Choosing moments to bound the energy of a seven-site cluster with 11 bonds in the Hubbard model

The seven sites have one orbital each, and the 11 bonds are 1–2–3–4–5, 6–7, 1–3, 1–5, 1–7, 2–5, 2–6 and 4–6. The Hamiltonian is H = −t Σ hᵢⱼ + U Σ nᵢ↑nᵢ↓, where hᵢⱼ = Σσ (c†ᵢσ cⱼσ + h.c.) hops along a bond. Here t = 1 and U = 3, so energies are in units of t.

E₀ is the lowest energy of this finite lattice model with eight electrons. Which of 12 families of constraints raise a lower bound on it most cheaply?

Bounds are rounded outwards (lower ones down, upper ones up), and in the table of candidates, shares between 1.5% and 2% are rounded down. Unless stated otherwise, gaps and percentages come from the printed numbers.

The one-electron levels are −3.266, −0.808, −0.644, 0, 0.239, 1.946 and 2.534, so eight free electrons close a shell below a gap of 0.239, at a total of −9.44. With the interaction, the best determinant found, which breaks spin symmetry with |n↑ − n↓| up to 0.69, gives E₀ ≤ −3.0830, and a Lanczos vector of spin 0 over 1225 determinants gives E₀ ≤ −3.5975. Their difference, 0.5145, serves as the correlation energy.

A ground state makes the matrix ⟨A†B⟩ positive semidefinite for A, B in any list of operators, and has ⟨A†(Σnᵢ − 8)⟩ = 0, so the least ⟨H⟩ under these conditions is a lower bound. The first list has 1, cᵢσ, nᵢ, nᵢ↑nᵢ↓, cᵢ↑cᵢ↓, the spins Sᵢ and their adjoints. Averaging over spin rotations and the symmetry (3↔5) leaves 123 unknown moments, and the bound is −6.2255. No state has the optimal moments found. They make site 1 empty, single and double with probabilities p₀ = 0.000, p₁ = 1.000 and p₂ = 0.000, for which Cauchy–Schwarz limits √(⟨h₁₂⟩² + ⟨h₁₃⟩² + ⟨h₁₅⟩² + ⟨h₁₇⟩²) to √(8p₁)(√p₀ + √p₂) = 0.00, yet they have √(0.960² + 0.690² + 0.690² + 1.004²) = 1.70.

At site 3 the equations of motion are
  [c₃↑, H] = −c₁↑ − c₂↑ − c₄↑ + 3n₃↓c₃↑,
  [n₃↓c₃↑, H] = 3n₃↓c₃↑ − (n₃↓c₁↑ − S⁻₃c₁↓ + c†₁↓c₃↑c₃↓) − (n₃↓c₂↑ − S⁻₃c₂↓ + c†₂↓c₃↑c₃↓) − (n₃↓c₄↑ − S⁻₃c₄↓ + c†₄↓c₃↑c₃↓).
They suggest some of these 12 candidates, each taken together with adjoints, spin-rotated images and i ↔ j:
- Hubbard operators: nᵢ↓cᵢ↑ on the 7 sites
- bond hops: c†ᵢσ cⱼσ′ on the 11 bonds
- bond pairs: cᵢσ cⱼσ′ on the 11 bonds
- spin-dressed electrons: Sᶻᵢcⱼ↑ + S⁻ᵢcⱼ↓ on the 11 bonds
- charge-dressed electrons: nᵢcⱼ↑ on the 11 bonds
- pair-dressed holes: c†ⱼ↓cᵢ↑cᵢ↓ on the 11 bonds
- spin-3/2 operators: S⁺ᵢcⱼ↓ on the 11 bonds
- distant spin dressings: Sᶻᵢcₖ↑ + S⁻ᵢcₖ↓ on the 10 pairs i, k two bonds apart
- distant hops: c†ᵢσ cₖσ′ on the 10 pairs i, k two bonds apart
- two-site density matrices: ρ ⪰ 0 on the 11 bonds
- three-site density matrices: ρ ⪰ 0 on the 21 connected triples
- stationarity conditions: ⟨[H, A†B]⟩ = 0, true of any eigenstate, for A and B of the form cᵢ↑ or nᵢ↓cᵢ↑

Each round tries every candidate left. The table gives the share of the remaining gap that it closes, and in brackets the moments that it adds. Of those that close at least 2% and a third of the round's largest share, the best per added moment is kept. A row ends when its family is kept. We stop after six rounds. Figures for sets whose bounds aren't printed use unrounded values.

candidate | round 1 | round 2 | round 3 | round 4 | round 5 | round 6
Hubbard operators | 67% (47)
bond hops | 41% (227) | 0% (211) | 4% (166) | 1.5% (127) | 1.8% (85) | 2% (68)
bond pairs | 16% (119) | 0% (103) | 0% (86) | 0% (86) | 0% (69) | 1% (41)
spin-dressed electrons | 0% (213) | 61% (253)
charge-dressed electrons | 21% (207) | 14% (247) | 13% (380) | 14% (444)
pair-dressed holes | 26% (191) | 4% (245) | 6% (372) | 7% (455) | 17% (588)
spin-3/2 operators | 0% (191) | 0% (175) | 6% (54) | 0.2% (0) | 0.2% (0) | 0.1% (0)
distant spin dressings | 0% (188) | 50% (218) | 60% (332)
distant hops | 1% (205) | 0.3% (190) | 9% (148) | 1% (113) | 1% (85) | 1% (85)
two-site density matrices | 20% (24) | 6% (0) | 0.3% (0) | 0.5% (0) | 0% (0) | 0% (0)
three-site density matrices | 48% (989) | 46% (942) | 29% (785) | 10% (735) | 11% (597) | 18% (432)
stationarity conditions | 0% (61) | 1% (45) | 3% (45) | 0.4% (45) | 0.3% (45) | 2% (0)

round | added | moments | largest block | seconds for the kept set | E₀ ≥ | gap/correlation energy
1 | Hubbard operators | 170 | 12 | 0.03 | −4.4638 | 168%
2 | spin-dressed electrons | 423 | 28 | 0.2 | −3.9385 | 66%
3 | distant spin dressings | 755 | 43 | 0.4 | −3.7352 | 27%
4 | charge-dressed electrons | 1199 | 59 | 1.5 | −3.7154 | 23%
5 | pair-dressed holes | 1787 | 75 | 4.2 | −3.6959 | 19%
6 | three-site density matrices | 2219 | 75 | 8.9 | −3.6786 | 16%

The spin-dressed electrons work together with the Hubbard operators: they raise the bound by under 0.001 in round 1, but by 0.5253 in round 2. Once the spin-dressed electrons are in, the gain from three-site density matrices falls from 0.401 to 0.100. Leaving one family out of the final set multiplies its gap by 6.8 (Hubbard operators), 2.9 (spin-dressed electrons), 2.3 (distant spin dressings), 1.22 (charge-dressed electrons), 1.29 (pair-dressed holes) and 1.21 (three-site density matrices).

Here are some uncertified moments of the optima found, beside the symmetry-averaged trial state's. Spin correlations are left out where the energy needn't fix them yet.

moment | round 1 | round 2 | round 6 | trial state
⟨n₁⟩ | 1.081 | 1.138 | 1.159 | 1.183
⟨n₂⟩ | 1.085 | 1.064 | 1.050 | 1.018
⟨n₃⟩ | 1.117 | 1.073 | 1.064 | 1.051
⟨n₄⟩ | 1.182 | 1.211 | 1.218 | 1.244
⟨n₆⟩ | 1.212 | 1.227 | 1.240 | 1.263
⟨n₇⟩ | 1.206 | 1.215 | 1.205 | 1.191
⟨n₁↑n₁↓⟩ | 0.175 | 0.232 | 0.261 | 0.286
⟨n₂↑n₂↓⟩ | 0.131 | 0.151 | 0.140 | 0.117
⟨n₃↑n₃↓⟩ | 0.159 | 0.142 | 0.151 | 0.147
⟨n₄↑n₄↓⟩ | 0.237 | 0.275 | 0.291 | 0.316
⟨n₆↑n₆↓⟩ | 0.276 | 0.300 | 0.316 | 0.340
⟨n₇↑n₇↓⟩ | 0.264 | 0.280 | 0.277 | 0.272
⟨h₁₂⟩ | 0.699 | 0.655 | 0.587 | 0.512
⟨h₁₃⟩ | 0.713 | 0.660 | 0.698 | 0.717
⟨h₁₇⟩ | 0.976 | 1.060 | 1.061 | 1.082
⟨h₂₃⟩ | 0.635 | 0.594 | 0.567 | 0.559
⟨h₂₆⟩ | 0.608 | 0.620 | 0.602 | 0.639
⟨h₃₄⟩ | 0.803 | 0.779 | 0.771 | 0.792
⟨h₄₆⟩ | 0.909 | 0.975 | 1.002 | 0.977
⟨S₁·S₂⟩ | – | −0.060 | −0.037 | −0.007
⟨S₁·S₃⟩ | – | −0.138 | −0.091 | −0.106
⟨S₁·S₇⟩ | – | −0.188 | −0.184 | −0.178
⟨S₂·S₃⟩ | – | −0.243 | −0.148 | −0.324
⟨S₂·S₆⟩ | – | −0.072 | −0.056 | −0.070
⟨S₃·S₄⟩ | – | −0.188 | −0.143 | −0.191

With the multipliers checked in interval arithmetic, the families kept give −3.6786 ≤ E₀ ≤ −3.5975. For other values of U, here is the bracket with the first list and Hubbard operators, and the share of it that one more family closes.

U | −8 | −2 | 1 | 2 | 4 | 8 | 16
E₀ ≤ | −35.016 | −14.773 | −7.162 | −5.293 | −2.035 | 3.336 | 12.217
E₀ ≥ | −35.967 | −15.217 | −7.495 | −5.914 | −3.100 | 1.828 | 10.585
bond hops | 0% | 0% | 3% | 0.2% | 0% | 0% | 0.2%
bond pairs | 0% | 0% | 0% | 0% | 0% | 0% | 0%
spin-dressed electrons | 10% | 21% | 62% | 62% | 59% | 53% | 53%
charge-dressed electrons | 36% | 32% | 15% | 14% | 13% | 11% | 16%
pair-dressed holes | 17% | 15% | 9% | 5% | 3% | 3% | 2%
spin-3/2 operators | 0% | 0% | 0% | 0% | 0% | 0% | 0%
distant spin dressings | 10% | 36% | 54% | 52% | 48% | 40% | 33%
distant hops | 0% | 0% | 2% | 0.2% | 0.4% | 0.3% | 0%
two-site density matrices | 0.1% | 0% | 1% | 4% | 7% | 12% | 30%
three-site density matrices | 41% | 38% | 44% | 45% | 47% | 46% | 55%
stationarity conditions | 0.5% | 0.4% | 1% | 1% | 1% | 0.5% | 0.4%